Densest packings on the centred square lattice that avoid given separations

The infinite centred square lattice consists of the integer points (x, y), of type A where x + y is even and B where it is odd, with metric R² = x² + y². Each site has an occupation n = 0 or 1. Pairs fall into symmetry classes, and no two particles may form a pair of an excluded class.

class | R² | example | pairs per site
1 | 1 | (0,0) to (1,0), A–B | 2
2 | 2 | (0,0) to (1,1), A–A | 1
2′ | 2 | (1,0) to (0,1), B–B | 1
3 | 4 | (0,0) to (2,0), A–A | 1
3′ | 4 | (−1,0) to (1,0), B–B | 1
4 | 5 | (0,0) to (2,1), A–B | 4
5 | 8 | (0,0) to (2,2), A–A | 1
5′ | 8 | (−1,0) to (1,2), B–B | 1

Bound the greatest density θ of this hard-core gas, over all configurations, when the excluded classes are {1, 2, 2′, 3, 3′}, {1, 2, 2′, 3, 3′, 4}, {1, 2, 2′, 3, 3′, 4, 5} or {1, 2, 2′, 3, 3′, 4, 5, 5′}.

An inequality that holds in every state of a small cluster can be averaged over all the cluster's symmetry images. That makes it a linear constraint on θ = ⟨n⟩ in any configuration, periodic or not. Below, a, b, c, … are the values on a cluster's sites, in order, and brackets give the classes of their pairs. In terms of the densities on each type of site, θ = (θ_A + θ_B)/2.

Excluding {1, 2, 2′, 3, 3′}.
On the centred square a (1,−1), b (0,0), c (1,0), d (2,0), e (1,1) [types AABAA; all pairs excluded], only one particle fits, so 1 − 4θ_A − θ_B ≥ 0. Hence θ ≤ 1/2.
On the centred square a (0,−1), b (−1,0), c (0,0), d (1,0), e (0,1) [types BBABB; all pairs excluded], only one particle fits, so 1 − θ_A − 4θ_B ≥ 0. With the constraints so far, θ ≤ 1/5.
With particles only where 2x + y ≡ 0 mod 5 (10-site √5×√5 cell), θ = 1/5 is attained.

Excluding {1, 2, 2′, 3, 3′, 4}.
On a (0,−1), b (1,−1), c (−1,0), d (0,0), e (1,0), f (2,0), g (0,1), k (1,1), l (2,1), m (1,2) [types BABABABABB], add these lines, whose means follow the arrows:
  −(b + d + f + k) → −4θ_A
  −(a + e + g + l) → −4θ_B
  al − cm → 0, in a further class 5′, with R² = 8
Over 17 allowed states the least sum is −1, so 1 − 4θ_A − 4θ_B ≥ 0. With the constraints so far, θ ≤ 1/8.
With particles only at (0,0), with periods (2,2), (2,−2) (8-site 2×2 cell), θ = 1/8 is attained.

Excluding {1, 2, 2′, 3, 3′, 4, 5}. The bound θ ≤ 1/8 still holds.
With particles only at (1,0), with periods (2,2), (2,−2) (8-site 2×2 cell), θ = 1/8 is attained.

Excluding {1, 2, 2′, 3, 3′, 4, 5, 5′}.
On a (0,0), b (1,0), c (2,0), d (0,1), e (1,1), f (2,1), g (0,2), k (1,2), l (2,2) [types ABABABABA; all pairs excluded], only one particle fits, so 1 − 5θ_A − 4θ_B ≥ 0. That gains nothing yet.
On a (0,−1), b (1,−1), c (2,−1), d (0,0), e (1,0), f (2,0), g (0,1), k (1,1), l (2,1) [types BABABABAB; all pairs excluded], only one particle fits, so 1 − 4θ_A − 5θ_B ≥ 0. With the constraints so far, θ ≤ 1/9.
With particles only at (0,0), (0,3), with periods (3,3), (3,−3) (18-site 3×3 cell), θ = 1/9 is attained.

excluded classes | sites in the largest cluster that the bound uses | upper bound | packing's density | gap relative to that density
{1, 2, 2′, 3, 3′} | 5 | 1/5 | 1/5 | 0
{1, 2, 2′, 3, 3′, 4} | 10 | 1/8 | 1/8 | 0
{1, 2, 2′, 3, 3′, 4, 5} | 10 | 1/8 | 1/8 | 0
{1, 2, 2′, 3, 3′, 4, 5, 5′} | 9 | 1/9 | 1/9 | 0